CH₃⁷⁺ as an even chain: a lower bound from the local energy of a Jastrow function, built term by term from a shortlist

Two electrons move around these fixed nuclei, with positions (x, y, z) in bohr:
  1: charge 6 at (0, 0, −0.011)
  2: charge 1 at (0, 0, 0.389)
  3: charge 1 at (0, 0, 0.789)
  4: charge 1 at (0, 0, 1.189)
E is the ground-state energy. In atomic units, without the constant repulsion between the nuclei, H = −∇²/2 + V, where ∇ acts on the coordinates of both electrons, u is the distance between them, and V is 1/u plus the sum over electrons and nuclei of −(charge)/(distance). Write Δ for ∇².
A variational calculation with many Gaussians gives −41.624, a little above E (computed). The task is to prove a lower bound without a basis set.

Terms that are alike share a coefficient, and are written as sums:
  Σ is over all the nuclei
  Σ_A is over nucleus 1
  Σ_B is over nucleus 2
  Σ_C is over nucleus 3
  Σ_D is over nucleus 4
  Σ_K is over the pair (1, 2), 0.40 apart
  Σ_L is over the pair (2, 3), 0.40 apart
Inside a sum, a is an electron's distance from the first nucleus and b from the second. So |∇a| = 1 and Δa = 2/a, and c = ∇a·∇b is the cosine of the angle between the directions to the two nuclei. Also r² = x² + y² + z². A term for one electron stands for its sum over both.
Terms for both electrons depend on u and, inside a sum, on the electrons' distances a₁ and a₂ from the nucleus, on Hylleraas's coordinates s = a₁ + a₂ and t = a₁ − a₂, and on the scalar product h of their positions measured from it. In those terms p = a₁a₂, and c is instead h/p, the cosine of the angle between the electrons. Then
  |∇s|² = 2, |∇t|² = 2, |∇u|² = 2, |∇h|² = (s² + t²)/2, ∇s·∇t = 0, ∇s·∇u = s(1 − c)/u, ∇s·∇h = sc, ∇t·∇u = t(1 + c)/u, ∇t·∇h = −tc, ∇u·∇h = −u, Δs = 2s/p, Δt = −2t/p, Δu = 4/u, Δh = 0.
They may also use w = z/(0.05 + r²), with a subscript for the electron.

The local energy of φ = exp(−S) is
  W = Hφ/φ = V + ΔS/2 − |∇S|²/2.
For any state ψ, integration by parts gives ⟨ψ|H − W|ψ⟩ = ∫|∇ψ − ψ∇φ/φ|²/2 ≥ 0, so E ≥ inf W (Barta's inequality). Here S must be finite inside the region. It may have cusps, but no kink across a surface, which would add a delta function to W. W is concave in the coefficients of S, so optimizing them is a convex problem with one constraint for each configuration, and only a few constraints are active. Adding a multiple of f to S changes W at the rate Δf/2 − ∇S·∇f. It can raise the best bound by at most its coefficient times the sum of these rates, weighted by the active constraints' Lagrange multipliers. Limits are for ε → 0⁺. Where W diverges, the constraint is that its leading coefficient is not negative, and the rates are those of that coefficient. The rates use the printed coefficients. Multipliers and optimized values are only computed. The multipliers add up to 1, apart from those where W diverges, and negligible ones are left out. “Proved” means that W ≥ the bound was verified for all configurations by interval arithmetic on boxes, with 1/r as a coordinate far away, and with each pole bounded through its coefficient. In six dimensions that is costly, so only the last S is proved. To keep it affordable, the optimization holds the coefficient of each pole at a nucleus above 0.072, and that of 1/u above 0.15. The proved bound is rounded down, and the gaps and the final percentage come from the printed energies.

Start with S = α Σ_A(a) + β Σ_B(a) + γ Σ_C(a) + δ Σ_D(a), a product of orbitals on all the nuclei. W's poles at the nuclei must not be negative, so α ≥ 6, β ≥ 1, γ ≥ 1 and δ ≥ 1. But far away all the ∇a are parallel, so |∇S|² tends to at least 162, and the best bound is only −81. S needs each cusp only near its own nucleus.

The first new term comes from a scan of logarithms and reciprocals of sums over the nuclei, with constants sized from the charges and the variational calculation. Every candidate in turn is added, with all the coefficients roughly optimized, and one is picked by how much of the gap to the computed E it closes, with a penalty for its length. The other candidates shown are sampled afterwards, favouring those that gain, but leaving out any that beat it or nearly tie.

Round 1. About 220 candidates are tried for a term ηf, including these:
  f = ln(Σ_A(exp(−6a)) + Σ_B(exp(−6a)) + 0.5 Σ_C(exp(−6a)) + Σ_D(exp(−6a))).
  f = ln(0.03 Σ_A(exp(−3a)) + Σ_B(exp(−3a)) + Σ_C(exp(−3a)) + Σ_D(exp(−3a))).
  f = ln(10 Σ_A(exp(−3a)) + Σ_B(exp(−3a)) + Σ_C(exp(−3a)) + Σ_D(exp(−3a))).
With all the coefficients optimized again:
  f | best η | bound
  ln(Σ_A(exp(−6a)) + Σ_B(exp(−6a)) + 0.5 Σ_C(exp(−6a)) + Σ_D(exp(−6a))) | −0.26 | −44.5
  ln(0.03 Σ_A(exp(−3a)) + Σ_B(exp(−3a)) + Σ_C(exp(−3a)) + Σ_D(exp(−3a))) | −1.3 | −54.4
  ln(10 Σ_A(exp(−3a)) + Σ_B(exp(−3a)) + Σ_C(exp(−3a)) + Σ_D(exp(−3a))) | −1.5 | −43.8
Keep ln(10 Σ_A(exp(−3a)) + Σ_B(exp(−3a)) + Σ_C(exp(−3a)) + Σ_D(exp(−3a))), so that S = α Σ_A(a) + β Σ_B(a) + γ Σ_C(a) + δ Σ_D(a) + η ln(10 Σ_A(exp(−3a)) + Σ_B(exp(−3a)) + Σ_C(exp(−3a)) + Σ_D(exp(−3a))).
Refined further, the optimum has η ≈ −1.53, δ ≈ 0.536, γ ≈ −0.52, β ≈ 0.0328 and α ≈ 1.68, and before rounding gives inf W ≈ −43.78 (computed), which leaves a gap of 2.2 to the computed E.
At the optimum, the active constraints are:
  (1) electron 1 at (−0.16, 0, 0.17), 0.24 from nucleus 1; electron 2 at (0.4, 0, −0.25), 0.47 from nucleus 1; u ≈ 0.70: multiplier 1
  (2) electron 1 at (ε, 0, −0.011), on nucleus 1; electron 2 at (0.3, 0, −2), 2.0 from nucleus 1; u ≈ 2.0: εW → α − 2.88η − 6 (to three digits), multiplier 5.5

Later terms often gain nothing until others are there, so a larger search, which is not shown, first makes a shortlist. From about 300 simple terms, sized in the same way, it adds many to S, picking each to reduce the mean square of W's shortfall below a goal near the computed E. It then drops the least useful of them until eight are left, and repeats the adding and dropping twice more.
The later rounds go back to the S of round 1, and only decide in what order to add these terms, and when to stop. Each optimizes roughly with every unused one, then fully with the three that look best, and keeps the best of those. Their pairs are tried too, and the best pair is kept instead if it does clearly better and none of the three gains much alone. Only then are the pairs shown, without near-ties. A few other terms are drawn at random for comparison. They are never kept, and are left out if they nearly tie with the best of the three, or beat it.

Round 2. The shortlist has eight candidates for a term ζf, and these look best:
  f = Σ_K(ln(0.03 + ab)), Δf = Σ_K(2a/(b(0.03 + ab)) + 2b/(a(0.03 + ab)) + 2c/(0.03 + ab) − a²/(0.03 + ab)² − b²/(0.03 + ab)² − 2abc/(0.03 + ab)²).
  f = u/(0.5 + u), Δf = 4/(u(0.5 + u)) − 8/(0.5 + u)² + 4u/(0.5 + u)³.
  f = Σ_A(u²/(1 + s)), Δf = Σ_A(12/(1 + s) − 4s(1 − c)/(1 + s)² − 2su²/(p(1 + s)²) + 4u²/(1 + s)³).
Others, for comparison:
  f = ln(Σ_A(exp(−3a)) + Σ_B(exp(−3a)) + 5 Σ_C(exp(−3a)) + Σ_D(exp(−3a))).
  f = Σ_L(ab/(0.2 + a + b)), Δf = Σ_L(2a/(b(0.2 + a + b)) + 2b/(a(0.2 + a + b)) + 2c/(0.2 + a + b) − 2a(2 + c)/(0.2 + a + b)² − 2b(2 + c)/(0.2 + a + b)² + 4ab(1 + c)/(0.2 + a + b)³).
  f = Σ_L(ln(0.1 + ab)), Δf = Σ_L(2a/(b(0.1 + ab)) + 2b/(a(0.1 + ab)) + 2c/(0.1 + ab) − a²/(0.1 + ab)² − b²/(0.1 + ab)² − 2abc/(0.1 + ab)²).
  f = Σ_A(t²/((0.5 + s)²(0.5 + u))).
With all the coefficients optimized again:
  f | rates at (1), (2) | weighted sum | best ζ | bound
  Σ_K(ln(0.03 + ab)) | −17, 13 | 55 | 0.0085 | −43.41
  u/(0.5 + u) | −3.7, 0 | −3.7 | −0.21 | −43.29
  Σ_A(u²/(1 + s)) | −5.9, −0.45 | −8.4 | −0.064 | −43.45
  ln(Σ_A(exp(−3a)) + Σ_B(exp(−3a)) + 5 Σ_C(exp(−3a)) + Σ_D(exp(−3a))) | 7.5, −1.7 | −1.9 | −0.076 | −43.71
  Σ_L(ab/(0.2 + a + b)) | 0.053, 0 | 0.053 | no gain (meaning under about 1% of what is left to gain)
  Σ_L(ln(0.1 + ab)) | 3.1, 0 | 3.1 | 0.066 | −43.67
  Σ_A(t²/((0.5 + s)²(0.5 + u))) | 1.2, −0.46 | −1.3 | no gain
Keep u/(0.5 + u), so that S = α Σ_A(a) + β Σ_B(a) + γ Σ_C(a) + δ Σ_D(a) + η ln(10 Σ_A(exp(−3a)) + Σ_B(exp(−3a)) + Σ_C(exp(−3a)) + Σ_D(exp(−3a))) + ζu/(0.5 + u).
Refined further, the optimum has ζ ≈ −0.213, η ≈ −1.58, δ ≈ 0.545, γ ≈ −0.671, β ≈ 0.133 and α ≈ 1.52, and before rounding gives inf W ≈ −43.29 (computed), which leaves a gap of 1.7.
At the optimum, the active constraints are:
  (1) electron 1 at (0.13, 0, 0.11), 0.18 from nucleus 1; electron 2 at (1.39, 0, −0.35), 1.4 from nucleus 1; u ≈ 1.3: multiplier 0.94
  (2) electron 1 at (0, 0, 0.1), 0.11 from nucleus 1; electron 2 at (0, 0, 0.51), 0.12 from nucleus 2; u ≈ 0.41: multiplier 0.06
  (3) electron 1 at (ε, 0, −0.011), on nucleus 1; electron 2 at (0.42, 0, 0.17), 0.46 from nucleus 1; u ≈ 0.46: εW → α − 2.88η − 6 (to three digits), multiplier 5.3
  (4) electron 1 at (1/ε, 0, −0.1/ε), far away; electron 2 at (1/ε + 0.5ε, −0.8ε, −0.1/ε − 0.4ε), far away; u → 0: εW → 3.9ζ + 0.976 (to three digits), multiplier 0.067

Round 3. The shortlist has seven candidates for a term κf, and these look best:
  f = Σ_C(ln(0.03 + a²)), Δf = Σ_C(6/(0.03 + a²) − 4a²/(0.03 + a²)²).
  f = Σ_K(ln(0.03 + ab)).
  f = z/(0.1 + r²), Δf = 8r²z/(0.1 + r²)³ − 10z/(0.1 + r²)².
Others, for comparison:
  f = ln(0.5 Σ_A(exp(−5a)) + Σ_B(exp(−5a)) + Σ_C(exp(−5a)) + Σ_D(exp(−5a))).
  f = ln(Σ_A(exp(−12a)) + 5 Σ_B(exp(−12a)) + Σ_C(exp(−12a)) + Σ_D(exp(−12a))).
  f = ln(Σ_A(exp(−8a)) + Σ_B(exp(−8a)) + 10 Σ_C(exp(−8a)) + Σ_D(exp(−8a))).
  f = (w₁ − w₂)²/(0.3 + u).
With all the coefficients optimized again:
  f | rates at (1), (2), (3), (4) | weighted sum | best κ | bound
  Σ_C(ln(0.03 + a²)) | 3.6, 57, 0, 0 | 6.8 | 0.084 | −43.02
  Σ_K(ln(0.03 + ab)) | −8.2, 14, 13, 0 | 62 | 0.028 | −42.94
  z/(0.1 + r²) | −43, −83, 0, 0 | −45 | −0.013 | −42.92
  ln(0.5 Σ_A(exp(−5a)) + Σ_B(exp(−5a)) + Σ_C(exp(−5a)) + Σ_D(exp(−5a))) | 23.2, −30.2, −3.81, 0 | −0.20 | no gain
  ln(Σ_A(exp(−12a)) + 5 Σ_B(exp(−12a)) + Σ_C(exp(−12a)) + Σ_D(exp(−12a))) | 85.5, −33.6, −11.5, 0 | 17 | 0.0016 | −43.27
  ln(Σ_A(exp(−8a)) + Σ_B(exp(−8a)) + 10 Σ_C(exp(−8a)) + Σ_D(exp(−8a))) | 52, −44, −7.6, 0 | 6.0 | 0.013 | −43.24
  (w₁ − w₂)²/(0.3 + u) | −84, 170, 0, 0 | −69 | no gain
Keep z/(0.1 + r²), so that S = α Σ_A(a) + β Σ_B(a) + γ Σ_C(a) + δ Σ_D(a) + η ln(10 Σ_A(exp(−3a)) + Σ_B(exp(−3a)) + Σ_C(exp(−3a)) + Σ_D(exp(−3a))) + ζu/(0.5 + u) + κz/(0.1 + r²).
Refined further, the optimum has κ ≈ −0.0131, ζ ≈ −0.195, η ≈ −1.8, δ ≈ 0.409, γ ≈ −0.42, β ≈ −0.107 and α ≈ 0.904, and before rounding gives inf W ≈ −42.92 (computed), which leaves a gap of 1.3.
At the optimum, the active constraints are:
  (1) electron 1 at (0.06, 0, −0.08), 0.091 from nucleus 1; electron 2 at (0.92, 0, −0.28), 0.96 from nucleus 1; u ≈ 0.88: multiplier 0.42
  (2) electron 1 at (0.05, 0, 0.06), 0.087 from nucleus 1; electron 2 at (0.21, 0, 0.3), 0.23 from nucleus 2; u ≈ 0.29: multiplier 0.26
  (3) electron 1 at (−0.25, 0, 0.16), 0.30 from nucleus 1; electron 2 at (0.25, 0, 0.16), 0.30 from nucleus 1; u ≈ 0.50: multiplier 0.2
  (4) electron 1 at (0.01, 0, 0.17), 0.18 from nucleus 1; electron 2 at (1.11, 0, −0.2), 1.1 from nucleus 1; u ≈ 1.2: multiplier 0.08
  (5) electron 1 at (−0.04, 0, −0.16), 0.15 from nucleus 1; electron 2 at (0.15, 0, 0.27), 0.19 from nucleus 2; u ≈ 0.47: multiplier 0.04
  (6) electron 1 at (ε, 0, −0.011), on nucleus 1; electron 2 at (0.42, 0, 0.17), 0.46 from nucleus 1; u ≈ 0.46: εW → α − 2.88η − 6 (to three digits), multiplier 0.64

Round 4. The shortlist has six candidates for a term νf, and these look best:
  f = Σ_A(t²/(1 + s + u)), Δf = Σ_A(4/(1 + s + u) − 4t²/(p(1 + s + u)) − 4t²(2 + c)/(u(1 + s + u)²) − 2st²/(p(1 + s + u)²) + 4st²(1 − c)/(u(1 + s + u)³) + 8t²/(1 + s + u)³).
  f = Σ_C(ln(0.03 + a²)).
  f = Σ_A(t²/(0.3 + u)), Δf = Σ_A(4/(0.3 + u) − 4t²/(p(0.3 + u)) − 4t²(2 + c)/(u(0.3 + u)²) + 4t²/(0.3 + u)³).
Another, for comparison:
  f = ln(Σ_A(exp(−12a)) + Σ_B(exp(−12a)) + 1.5 Σ_C(exp(−12a)) + Σ_D(exp(−12a))).
With all the coefficients optimized again:
  f | rates at (1), (2), (3), (4), (5), (6) | weighted sum | best ν | bound
  Σ_A(t²/(1 + s + u)) | −5.3, −2.1, 0.95, −1.6, 0.76, −0.53 | −3.0 | −0.073 | −42.81
  Σ_C(ln(0.03 + a²)) | −17, 24, 8.7, 12, 2.7, 0 | 1.9 | 0.068 | −42.83
  Σ_A(t²/(0.3 + u)) | −14, −8.8, 2.5, −3.5, 2.1, −1.2 | −8.6 | −0.023 | −42.82
  ln(Σ_A(exp(−12a)) + Σ_B(exp(−12a)) + 1.5 Σ_C(exp(−12a)) + Σ_D(exp(−12a))) | 6.11, −64.7, 74.9, 83.5, −27.8, −11.9 | −1.3 | no gain
Some pairs, as νf + τg:
  f | g | best ν, τ | bound
  Σ_A(t²/(1 + s + u)) | Σ_C(ln(0.03 + a²)) | −0.055, 0.078 | −42.75
  Σ_A(t²/(1 + s + u)) | Σ_A(t²/(0.3 + u)) | −0.092, 0.0064 | −42.81
  Σ_A(t²/(0.3 + u)) | Σ_C(ln(0.03 + a²)) | −0.020, 0.087 | −42.74
Keep Σ_A(t²/(0.3 + u)) and Σ_C(ln(0.03 + a²)), so that S = α Σ_A(a) + β Σ_B(a) + γ Σ_C(a) + δ Σ_D(a) + η ln(10 Σ_A(exp(−3a)) + Σ_B(exp(−3a)) + Σ_C(exp(−3a)) + Σ_D(exp(−3a))) + ζu/(0.5 + u) + κz/(0.1 + r²) + ν Σ_A(t²/(0.3 + u)) + τ Σ_C(ln(0.03 + a²)).
Refined further, the optimum has τ ≈ 0.0879, ν ≈ −0.02, κ ≈ −0.00629, ζ ≈ −0.213, η ≈ −1.72, δ ≈ 0.865, γ ≈ −0.99, β ≈ −0.0989 and α ≈ 1.11, and before rounding gives inf W ≈ −42.74 (computed), which leaves a gap of 1.1.
At the optimum, the active constraints are:
  (1) electron 1 at (−0.2, 0, 0.15), 0.26 from nucleus 1; electron 2 at (0.32, 0, −0.01), 0.32 from nucleus 1; u ≈ 0.54: multiplier 0.56
  (2) electron 1 at (0.11, 0, 0.23), 0.19 from nucleus 2; electron 2 at (−0.1, 0, −0.19), 0.21 from nucleus 1; u ≈ 0.47: multiplier 0.26
  (3) electron 1 at (0.08, 0, −0.07), 0.099 from nucleus 1; electron 2 at (0.58, 0, −0.17), 0.60 from nucleus 1; u ≈ 0.51: multiplier 0.18
  (4) electron 1 at (1/ε, 0, −0.1/ε), far away; electron 2 at (1/ε + 0.5ε, −0.8ε, −0.1/ε − 0.4ε), far away; u → 0: εW → 3.9ζ + 0.976 (to three digits), multiplier 0.87
  (5) electron 1 at (ε, 0, 0.789), on nucleus 3; electron 2 at (1.57, 0, 0.75), 1.6 from nuclei 2, 3 and 4; u ≈ 1.6: εW → γ − 1.2η − 1 (to three digits), multiplier 0.036
  (6) electron 1 at (ε², 0, −0.011), on nucleus 1; electron 2 at (0.8ε, 0, −0.011 − 0.6ε), on nucleus 1; u → 0: ε²W → α − 2.88η − 6 (to three digits), multiplier 3.1

Round 5. The shortlist has four candidates for a term ξf, and these look best:
  f = Σ_K(ln(0.03 + ab)).
  f = Σ_A(u²/(1 + s)).
  f = Σ_A(t²/(1 + s + u)).
Others, for comparison:
  f = ln(Σ_A(exp(−12a)) + 2 Σ_B(exp(−12a)) + Σ_C(exp(−12a)) + Σ_D(exp(−12a))).
  f = Σ_A(t⁴/(0.3 + s)⁴), Δf = Σ_A(24t²/(0.3 + s)⁴ − 8t⁴/(p(0.3 + s)⁴) − 8st⁴/(p(0.3 + s)⁵) + 40t⁴/(0.3 + s)⁶).
With all the coefficients optimized again:
  f | rates at (1), (2), (3), (4), (5), (6) | weighted sum | best ξ | bound
  Σ_K(ln(0.03 + ab)) | −20, −7.2, −9.3, 0, 0, 13 | 26 | 0.024 | −42.36
  Σ_A(u²/(1 + s)) | −3.9, −3.4, 3.5, 0, 0, 0 | −2.4 | −0.096 | −42.60
  Σ_A(t²/(1 + s + u)) | 0.88, 1.1, −3.2, 0, 0, 0 | 0.20 | 0.069 | −42.73
  ln(Σ_A(exp(−12a)) + 2 Σ_B(exp(−12a)) + Σ_C(exp(−12a)) + Σ_D(exp(−12a))) | 67.3, −21.7, 10.6, 0, −11.7, −11.8 | −3.0 | no gain
  Σ_A(t⁴/(0.3 + s)⁴) | 0.080, 0.12, 0.36, 0, 0, 0 | 0.14 | no gain
Keep Σ_K(ln(0.03 + ab)), so that S = α Σ_A(a) + β Σ_B(a) + γ Σ_C(a) + δ Σ_D(a) + η ln(10 Σ_A(exp(−3a)) + Σ_B(exp(−3a)) + Σ_C(exp(−3a)) + Σ_D(exp(−3a))) + ζu/(0.5 + u) + κz/(0.1 + r²) + ν Σ_A(t²/(0.3 + u)) + τ Σ_C(ln(0.03 + a²)) + ξ Σ_K(ln(0.03 + ab)).
Refined further, the optimum has ξ ≈ 0.0246, τ ≈ −0.0423, ν ≈ −0.142, κ ≈ 0.00709, ζ ≈ −0.211, η ≈ −1.29, δ ≈ 0.0173, γ ≈ 0.265, β ≈ −0.037 and α ≈ 2.03, and before rounding gives inf W ≈ −42.36 (computed), which leaves a gap of 0.74.

Round 6. The shortlist has three candidates for a term θf:
  f = Σ_A(t²/(1 + s + u)).
  f = Σ_A(u²/(1 + s)).
  f = Σ_A(t⁴/(0.2 + s)⁴), Δf = Σ_A(24t²/(0.2 + s)⁴ − 8t⁴/(p(0.2 + s)⁴) − 8st⁴/(p(0.2 + s)⁵) + 40t⁴/(0.2 + s)⁶).
Another, for comparison:
  f = ln(Σ_A(exp(−8a)) + Σ_B(exp(−8a)) + 1.5 Σ_C(exp(−8a)) + Σ_D(exp(−8a))).
With all the coefficients optimized again:
  f | best θ | bound
  Σ_A(t²/(1 + s + u)) | −0.20 | −42.34
  Σ_A(u²/(1 + s)) | −0.086 | −42.11
  Σ_A(t⁴/(0.2 + s)⁴) | 0.029 | −42.30
  ln(Σ_A(exp(−8a)) + Σ_B(exp(−8a)) + 1.5 Σ_C(exp(−8a)) + Σ_D(exp(−8a))) | no gain
Keep Σ_A(u²/(1 + s)), so that S = α Σ_A(a) + β Σ_B(a) + γ Σ_C(a) + δ Σ_D(a) + η ln(10 Σ_A(exp(−3a)) + Σ_B(exp(−3a)) + Σ_C(exp(−3a)) + Σ_D(exp(−3a))) + ζu/(0.5 + u) + κz/(0.1 + r²) + ν Σ_A(t²/(0.3 + u)) + τ Σ_C(ln(0.03 + a²)) + ξ Σ_K(ln(0.03 + ab)) + θ Σ_A(u²/(1 + s)).
Refined further, the optimum has θ ≈ −0.0879, ξ ≈ 0.0252, τ ≈ −0.0993, ν ≈ −0.181, κ ≈ 0.00844, ζ ≈ −0.208, η ≈ −1.28, δ ≈ −0.37, γ ≈ 0.801, β ≈ −0.029 and α ≈ 2.06, and before rounding gives inf W ≈ −42.11 (computed), which leaves a gap of 0.49.
At the optimum, the active constraints with the largest multipliers, apart from those where W diverges, are:
  (1) electron 1 at (0.03, 0.15, −0.09), 0.17 from nucleus 1; electron 2 at (0.5, 0, 0.16), 0.53 from nucleus 1; u ≈ 0.55: multiplier 0.34
  (2) electron 1 at (0.1, 0, −0.11), 0.14 from nucleus 1; electron 2 at (0.26, 0, 0.24), 0.30 from nucleus 2; u ≈ 0.38: multiplier 0.2
  (3) electron 1 at (0.16, 0, 0.025), 0.16 from nucleus 1; electron 2 at (0.02, 0.001, −0.419), 0.41 from nucleus 1; u ≈ 0.47: multiplier 0.17
  (4) electron 1 at (0.16, 0, 0.04), 0.17 from nucleus 1; electron 2 at (−0.16, 0, 0.04), 0.17 from nucleus 1; u ≈ 0.32: multiplier 0.12

Round 7. The shortlist has two candidates for a term ωf:
  f = Σ_A(t⁴/(0.2 + s)⁴).
  f = Σ_A(t²/(1 + s + u)).
Others, for comparison:
  f = ln(Σ_A(exp(−3a)) + Σ_B(exp(−3a)) + 5 Σ_C(exp(−3a)) + Σ_D(exp(−3a))).
  f = Σ_L(1/(a² + b²)), Δf = Σ_L(−12/(a² + b²)² + 8a²/(a² + b²)³ + 8b²/(a² + b²)³ + 16abc/(a² + b²)³).
With all the coefficients optimized again:
  f | best ω | bound
  Σ_A(t⁴/(0.2 + s)⁴) | 0.057 | −42.01
  Σ_A(t²/(1 + s + u)) | 0.39 | −42.09
  ln(Σ_A(exp(−3a)) + Σ_B(exp(−3a)) + 5 Σ_C(exp(−3a)) + Σ_D(exp(−3a))) | 0.046 | −42.10
  Σ_L(1/(a² + b²)) | −0.0023 | −42.10
Keep Σ_A(t⁴/(0.2 + s)⁴), so that S = α Σ_A(a) + β Σ_B(a) + γ Σ_C(a) + δ Σ_D(a) + η ln(10 Σ_A(exp(−3a)) + Σ_B(exp(−3a)) + Σ_C(exp(−3a)) + Σ_D(exp(−3a))) + ζu/(0.5 + u) + κz/(0.1 + r²) + ν Σ_A(t²/(0.3 + u)) + τ Σ_C(ln(0.03 + a²)) + ξ Σ_K(ln(0.03 + ab)) + θ Σ_A(u²/(1 + s)) + ω Σ_A(t⁴/(0.2 + s)⁴).
Refined further, the optimum has ω ≈ 0.0567, θ ≈ −0.0921, ξ ≈ 0.0251, τ ≈ −0.0935, ν ≈ −0.157, κ ≈ 0.00822, ζ ≈ −0.21, η ≈ −1.26, δ ≈ −0.339, γ ≈ 0.749, β ≈ −0.0165 and α ≈ 2.1, and before rounding gives inf W ≈ −42.01 (computed), which leaves a gap of 0.39.

Round 8. The shortlist has one candidate for a term σf:
  f = Σ_A(t²/(1 + s + u)).
Others, for comparison:
  f = Σ_A(u²/(0.2 + s)), Δf = Σ_A(12/(0.2 + s) − 4s(1 − c)/(0.2 + s)² − 2su²/(p(0.2 + s)²) + 4u²/(0.2 + s)³).
  f = Σ_K(1/(a + b)), Δf = Σ_K(−2/(a(a + b)²) − 2/(b(a + b)²) + 4(1 + c)/(a + b)³).
With all the coefficients optimized again:
  f | best σ | bound
  Σ_A(t²/(1 + s + u)) | 0.21 | −41.98
  Σ_A(u²/(0.2 + s)) | no gain
  Σ_K(1/(a + b)) | no gain
Keep Σ_A(t²/(1 + s + u)), so that S = α Σ_A(a) + β Σ_B(a) + γ Σ_C(a) + δ Σ_D(a) + η ln(10 Σ_A(exp(−3a)) + Σ_B(exp(−3a)) + Σ_C(exp(−3a)) + Σ_D(exp(−3a))) + ζu/(0.5 + u) + κz/(0.1 + r²) + ν Σ_A(t²/(0.3 + u)) + τ Σ_C(ln(0.03 + a²)) + ξ Σ_K(ln(0.03 + ab)) + θ Σ_A(u²/(1 + s)) + ω Σ_A(t⁴/(0.2 + s)⁴) + σ Σ_A(t²/(1 + s + u)).
Refined further, the optimum has σ ≈ 0.21, ω ≈ 0.0523, θ ≈ −0.109, ξ ≈ 0.0251, τ ≈ −0.108, ν ≈ −0.235, κ ≈ 0.00806, ζ ≈ −0.209, η ≈ −1.28, δ ≈ −0.414, γ ≈ 0.865, β ≈ −0.0333 and α ≈ 2.04, and before rounding gives inf W ≈ −41.98 (computed), which leaves a gap of 0.36.

With the coefficients rounded one at a time, optimizing the rest again, and with room left for the interval arithmetic,
  S = 2.06 Σ_A(a) − 0.043 Σ_B(a) + 0.84 Σ_C(a) − 0.4 Σ_D(a) − 1.28 ln(10 Σ_A(exp(−3a)) + Σ_B(exp(−3a)) + Σ_C(exp(−3a)) + Σ_D(exp(−3a))) − 0.21u/(0.5 + u) + 0.008z/(0.1 + r²) − 0.23 Σ_A(t²/(0.3 + u)) − 0.1 Σ_C(ln(0.03 + a²)) + 0.025 Σ_K(ln(0.03 + ab)) − 0.11 Σ_A(u²/(1 + s)) + 0.053 Σ_A(t⁴/(0.2 + s)⁴) + 0.2 Σ_A(t²/(1 + s + u))
is proved to give E ≥ −42.02. Without the electrons' repulsion the energy would be −45.24 (computed), so the bound recovers about 89% of what the repulsion adds.